Choosing moments to bound the energy of a nine-dot piece of the triangular lattice in the extended Hubbard model

The dots, with one orbital each, lie on a triangular grid:

 1   2
   3   4   5   6
         7   8
       9

The 13 nearest-neighbour bonds are 1–2–3–4–5–6, 7–8, 1–3, 2–4, 4–7, 5–7, 5–8, 6–8 and 7–9. The Hamiltonian is H = −t Σ hᵢⱼ + U Σ nᵢ↑nᵢ↓ + Σ Vᵢⱼnᵢnⱼ, where hᵢⱼ = Σσ (c†ᵢσ cⱼσ + h.c.) hops along a bond. Here t = 1 and U = 4, so energies are in units of t. The last sum has each pair of dots once. At r spacings apart, Vᵢⱼ is 2/r rounded to 0.01.

E₀ is the lowest energy of this finite lattice model with eight electrons. Which of 10 families of constraints raise a lower bound on it most?

Bounds are rounded outwards (lower ones down, upper ones up), and in the table of candidates, shares between 1.5% and 2% are rounded down. Unless stated otherwise, gaps and percentages come from the printed numbers.

The one-electron levels are −3.231, −2.288, −0.796, −0.142, 0.676, 1 (twice), 1.704 and 2.076, so eight free electrons close a shell below a gap of 0.818, at a total of −12.91. With the interaction, the best determinant found, which breaks spin symmetry with |n↑ − n↓| up to 0.52, gives E₀ ≤ 25.142, and a Lanczos vector of spin 0 over 15,876 determinants gives E₀ ≤ 24.731. Their difference, 0.411, serves as the correlation energy.

A ground state makes the matrix ⟨A†B⟩ positive semidefinite for A, B in any list of operators, and has ⟨A†(Σnᵢ − 8)⟩ = 0, so the least ⟨H⟩ under these conditions is a lower bound. The first list has 1, cᵢσ, nᵢ, nᵢ↑nᵢ↓, cᵢ↑cᵢ↓, the spins Sᵢ and their adjoints. Averaging over spin rotations leaves 270 unknown moments, and the bound is 22.338. No state has the optimal moments found. They make dot 6 empty, single and double with probabilities p₀ = 0.000, p₁ = 0.971 and p₂ = 0.029, for which Cauchy–Schwarz limits √(⟨h₅₆⟩² + ⟨h₆₈⟩²) to √(8p₁)(√p₀ + √p₂) = 0.47, yet they have √(0.683² + 1.499²) = 1.65.

At dot 2 the equations of motion are
  [c₂↑, H] = −c₁↑ − c₃↑ − c₄↑ + 4n₂↓c₂↑ + φc₂↑,
  [n₂↓c₂↑, H] = 4n₂↓c₂↑ + φn₂↓c₂↑ − (n₂↓c₁↑ − S⁻₂c₁↓ + c†₁↓c₂↑c₂↓) − (n₂↓c₃↑ − S⁻₂c₃↓ + c†₃↓c₂↑c₂↓) − (n₂↓c₄↑ − S⁻₂c₄↓ + c†₄↓c₂↑c₂↓),
where φ = 2n₁ + 2n₃ + 2n₄ + 1.15n₅ + … is the potential of the other dots.
They suggest some of these 10 candidates, each taken together with adjoints, spin-rotated images and i ↔ j:
- Hubbard operators: nᵢ↓cᵢ↑ on the 9 dots
- spin-flip hops: c†ᵢ↑cⱼ↓ on the 13 bonds
- singlet pairs: cᵢ↑cⱼ↓ − cᵢ↓cⱼ↑ on the 13 bonds
- spin-dressed electrons: Sᶻᵢcⱼ↑ + S⁻ᵢcⱼ↓ on the 13 bonds
- pair-dressed holes: c†ⱼ↓cᵢ↑cᵢ↓ on the 13 bonds
- spin twists: Sᵢ×Sⱼ on the 13 bonds
- assisted hops: Σσ (nᵢ,−σ − ½)c†ᵢσ cⱼσ on the 13 bonds
- distant spin dressings: Sᶻᵢcₖ↑ + S⁻ᵢcₖ↓ on the 11 pairs i, k two bonds apart
- distant hops: c†ᵢσ cₖσ′ on the 11 pairs i, k two bonds apart
- two-site density matrices: ρ ⪰ 0 on the 13 bonds

Each round tries every candidate left. The table gives the share of the remaining gap that it closes, and the best is kept. A row ends when its family is kept, and too large means over 3500 moments. We stop after six rounds. Figures for sets whose bounds aren't printed use unrounded values.

candidate | round 1 | round 2 | round 3 | round 4 | round 5 | round 6
Hubbard operators | 45%
spin-flip hops | 4% | 1.7% | 6% | 1% | 11%
singlet pairs | 17% | 1% | 1% | 8% | 9% | 12%
spin-dressed electrons | 0% | 13% | 21%
pair-dressed holes | 30% | 8% | 7% | 7% | too large | too large
spin twists | 0% | 0% | 1.6% | 0% | 0.3% | 1%
assisted hops | 32% | 15%
distant spin dressings | 0% | 6% | 6% | 4% | too large | too large
distant hops | 8% | 7% | 15% | 12%
two-site density matrices | 20% | 8% | 10% | 11% | 11% | 11%

round | added | moments | largest block | seconds for the kept set | E₀ ≥ | gap/correlation energy
1 | Hubbard operators | 378 | 18 | 0.06 | 23.408 | 322%
2 | assisted hops | 1394 | 70 | 1.2 | 23.607 | 273%
3 | spin-dressed electrons | 1981 | 70 | 2.5 | 23.840 | 217%
4 | distant hops | 2903 | 92 | 11 | 23.944 | 191%
5 | spin-flip hops | 3162 | 92 | 9.9 | 24.034 | 170%
6 | singlet pairs | 3221 | 92 | 10 | 24.115 | 150%

The spin-dressed electrons work together with the Hubbard operators: they raise the bound by under 0.001 in round 1, but by 0.169 in round 2. Once the Hubbard operators are in, the gain from pair-dressed holes falls from 0.723 to 0.101. Leaving one family out of the final set multiplies its gap by 1.08 (Hubbard operators), 1.17 (assisted hops), 1.12 (spin-dressed electrons), 1.27 (distant hops), 1.16 (spin-flip hops) and 1.13 (singlet pairs).

Here are some uncertified moments of the optima found, beside the trial state's. Some spin correlations are left out.

moment | round 1 | round 2 | round 6 | trial state
⟨n₁⟩ | 1.326 | 1.308 | 1.329 | 1.362
⟨n₂⟩ | 0.699 | 0.699 | 0.692 | 0.679
⟨n₃⟩ | 0.617 | 0.629 | 0.614 | 0.602
⟨n₄⟩ | 0.731 | 0.764 | 0.751 | 0.736
⟨n₅⟩ | 0.553 | 0.572 | 0.581 | 0.558
⟨n₁↑n₁↓⟩ | 0.359 | 0.343 | 0.359 | 0.392
⟨n₂↑n₂↓⟩ | 0.069 | 0.080 | 0.080 | 0.081
⟨n₃↑n₃↓⟩ | 0.055 | 0.065 | 0.061 | 0.062
⟨n₄↑n₄↓⟩ | 0.089 | 0.098 | 0.105 | 0.111
⟨n₅↑n₅↓⟩ | 0.042 | 0.058 | 0.059 | 0.056
⟨h₁₂⟩ | 0.875 | 0.881 | 0.802 | 0.838
⟨h₁₃⟩ | 0.907 | 0.902 | 0.856 | 0.833
⟨h₂₃⟩ | 1.208 | 1.214 | 1.209 | 1.241
⟨h₂₄⟩ | 0.905 | 0.911 | 0.944 | 0.912
⟨h₃₄⟩ | 0.833 | 0.846 | 0.848 | 0.840
⟨S₁·S₂⟩ | – | – | −0.074 | −0.067
⟨S₁·S₃⟩ | – | – | −0.083 | −0.069
⟨S₂·S₃⟩ | – | – | −0.194 | −0.194
⟨S₂·S₄⟩ | – | – | −0.110 | −0.094

The mean occupations per one-electron orbital, each rounded on its own, are:

level | round 1 | round 2 | round 6 | trial state
−3.231 | 1.974 | 1.984 | 1.967 | 1.957
−2.288 | 1.957 | 1.963 | 1.946 | 1.928
−0.796 | 1.916 | 1.906 | 1.878 | 1.869
−0.142 | 1.514 | 1.573 | 1.583 | 1.635
0.676 | 0.309 | 0.249 | 0.238 | 0.217
1.000 | 0.089 | 0.086 | 0.091 | 0.106
1.704 | 0.092 | 0.091 | 0.119 | 0.122
2.076 | 0.059 | 0.061 | 0.088 | 0.061

With the multipliers checked in interval arithmetic, the families kept give 24.115 ≤ E₀ ≤ 24.731. For other values of U, here is the bracket with the first list and Hubbard operators, and the share of it that one more family closes.

U | 1 | 2 | 8 | 16
E₀ ≤ | 18.092 | 20.600 | 28.804 | 30.577
E₀ ≥ | 16.713 | 19.372 | 26.686 | 28.718
spin-flip hops | 12% | 12% | 0% | 0%
singlet pairs | 0.4% | 0% | 10% | 6%
spin-dressed electrons | 9% | 3% | 46% | 53%
pair-dressed holes | 17% | 14% | 10% | 7%
spin twists | 0% | 0% | 0% | 0%
assisted hops | 14% | 15% | 22% | 34%
distant spin dressings | 5% | 3% | 15% | 24%
distant hops | 29% | 28% | 0.5% | 1%
two-site density matrices | 28% | 22% | 22% | 35%